Local energies for the spin-1/2 XXZ model on a graph of six sites and nine bonds

The bonds ⟨ij⟩ are 1–2, 1–3, 2–4, 3–4, 3–5, 3–6, 4–5, 4–6, 5–6. H = Σ J [Δ SᵢᶻSⱼᶻ − SᵢˣSⱼˣ − SᵢʸSⱼʸ], in the sector whose total Sᶻ is N below its maximum. Enclose the lowest eigenvalue E₀ for
  (a) N = 3; J = 4; Δ = −2
  (b) N = 3; J = 4; Δ = 4
  (c) N = 3; J = 4; Δ = 3

Bounds are rounded outwards (lower ones down, upper ones up). Percentages come from the rounded numbers as printed.

(a) No off-diagonal element is positive, so by Perron–Frobenius some ground state is nonnegative and has every symmetry. Up to the site permutations (5 6) and (1 2)(3 4), and flipping all spins, the amplitudes (with their weights) are ψ₁ on ↓↓↓↑↑↑ (4), ψ₂ on ↓↓↑↑↓↑ (4), ψ₃ on ↓↑↓↓↑↑ (4), ψ₄ on ↓↑↓↑↓↑ (4), ψ₅ on ↓↑↑↓↓↑ (4). The weight w counts the configurations that share an amplitude. H is symmetric for the squared norm Σ wψ², and ⟨H⟩ = Σ wψ(Hψ)/Σ wψ². On the amplitudes, H acts as
  (Hψ)₁ = −4ψ₁ − 4ψ₂ − 2ψ₃
  (Hψ)₂ = −4ψ₁ − 4ψ₅
  (Hψ)₃ = −2ψ₁ + 4ψ₃ − 4ψ₄ − 4ψ₅
  (Hψ)₄ = −4ψ₃ − 4ψ₅
  (Hψ)₅ = −4ψ₂ − 4ψ₃ − 4ψ₄ + 8ψ₅
The row sums are −10, −8, −6, −8, −4, so E₀ ≥ −10 (Gershgorin).

For any positive ψ, the lowest level is a weighted average of the entry-by-entry ratios Hψ/ψ, as the overlap of ψ with that nonnegative ground state shows. So the least ratio is a lower bound (Barta), while ⟨H⟩ is an upper bound. ψ = (4, 3, 2, 2, 2) gives Hψ = (−32, −24, −16, −16, −12), with ratios −8, −8, −8, −8, −6. The least gives E₀ ≥ −8, and ⟨H⟩ = (−512 − 288 − 128 − 128 − 96)/(64 + 36 + 16 + 16 + 16) = −288/37 ≤ −7.7837.

ψ = (84, 61, 39, 38, 35) gives Hψ = (−658, −476, −304, −296, −272), with ratios of about −7.83, −7.80, −7.79, −7.79, −7.77. The least gives E₀ ≥ −47/6 ≥ −7.8334, and ⟨H⟩ = (−221088 − 116144 − 47424 − 44992 − 38080)/(28224 + 14884 + 6084 + 5776 + 4900) ≤ −7.8126.

Hence −7.8334 ≤ E₀ ≤ −7.8126, a gap of 0.36% of the trial energy's depth below the best unsymmetrized configuration (at −2). Numerically (uncertified) E₀ ≈ −7.8127, so the lower bound has over 99% of the slack.

(b) Now
  (Hψ)₁ = 2ψ₁ − 4ψ₂ − 2ψ₃
  (Hψ)₂ = −4ψ₁ − 6ψ₂ − 4ψ₅
  (Hψ)₃ = −2ψ₁ − 14ψ₃ − 4ψ₄ − 4ψ₅
  (Hψ)₄ = −4ψ₃ − 6ψ₄ − 4ψ₅
  (Hψ)₅ = −4ψ₂ − 4ψ₃ − 4ψ₄ − 22ψ₅
The row sums are −4, −14, −24, −14, −34, so E₀ ≥ −34.

ψ = (1, 2, 3, 2, 6) gives Hψ = (−12, −40, −76, −48, −160), with ratios of about −12, −20, −25.33, −24, −26.67. The least gives E₀ ≥ −80/3 ≥ −26.6667, and ⟨H⟩ = (−48 − 320 − 912 − 384 − 3840)/(4 + 16 + 36 + 16 + 144) = −688/27 ≤ −25.4814.

ψ = (1, 3, 6, 4, 13) gives Hψ = (−22, −74, −154, −100, −338), with ratios of about −22, −24.67, −25.67, −25, −26. The least gives E₀ ≥ −26, and ⟨H⟩ = (−88 − 888 − 3696 − 1600 − 17576)/(4 + 36 + 144 + 64 + 676) = −542/21 ≤ −25.8095.

ψ = (5, 17, 35, 23, 78) gives Hψ = (−128, −434, −904, −590, −2016), with ratios of about −25.6, −25.53, −25.83, −25.65, −25.85. The least gives E₀ ≥ −336/13 ≥ −25.8462, and ⟨H⟩ = (−2560 − 29512 − 126560 − 54280 − 628992)/(100 + 1156 + 4900 + 2116 + 24336) ≤ −25.8189.

Hence −25.8462 ≤ E₀ ≤ −25.8189, a gap of 0.47% of the trial energy's depth below the best unsymmetrized configuration (at −20). Numerically E₀ ≈ −25.8192, so the lower bound has 99% of the slack.

(c) Now
  (Hψ)₁ = ψ₁ − 4ψ₂ − 2ψ₃
  (Hψ)₂ = −4ψ₁ − 5ψ₂ − 4ψ₅
  (Hψ)₃ = −2ψ₁ − 11ψ₃ − 4ψ₄ − 4ψ₅
  (Hψ)₄ = −4ψ₃ − 5ψ₄ − 4ψ₅
  (Hψ)₅ = −4ψ₂ − 4ψ₃ − 4ψ₄ − 17ψ₅
The row sums are −5, −13, −21, −13, −29, so E₀ ≥ −29.

ψ = (1, 2, 3, 2, 5) gives Hψ = (−13, −34, −63, −42, −113), with ratios −13, −17, −21, −21, −22.6. The least gives E₀ ≥ −113/5 = −22.6, and ⟨H⟩ = (−52 − 272 − 756 − 336 − 2260)/(4 + 16 + 36 + 16 + 100) = −919/43 ≤ −21.3720.

ψ = (2, 5, 10, 7, 19) gives Hψ = (−38, −109, −218, −151, −411), with ratios of about −19, −21.8, −21.8, −21.57, −21.63. The least gives E₀ ≥ −109/5 = −21.8, and ⟨H⟩ = (−304 − 2180 − 8720 − 4228 − 31236)/(16 + 100 + 400 + 196 + 1444) ≤ −21.6456.

ψ = (8, 21, 42, 29, 79) gives Hψ = (−160, −453, −910, −629, −1711), with ratios of about −20, −21.57, −21.67, −21.69, −21.66. The least gives E₀ ≥ −629/29 ≥ −21.6897, and ⟨H⟩ = (−5120 − 38052 − 152880 − 72964 − 540676)/(256 + 1764 + 7056 + 3364 + 24964) ≤ −21.6472.

Hence −21.6897 ≤ E₀ ≤ −21.6472, a gap of 0.64% of the trial energy's depth below the best unsymmetrized configuration (at −15). Numerically E₀ ≈ −21.6481, so the lower bound has 98% of the slack.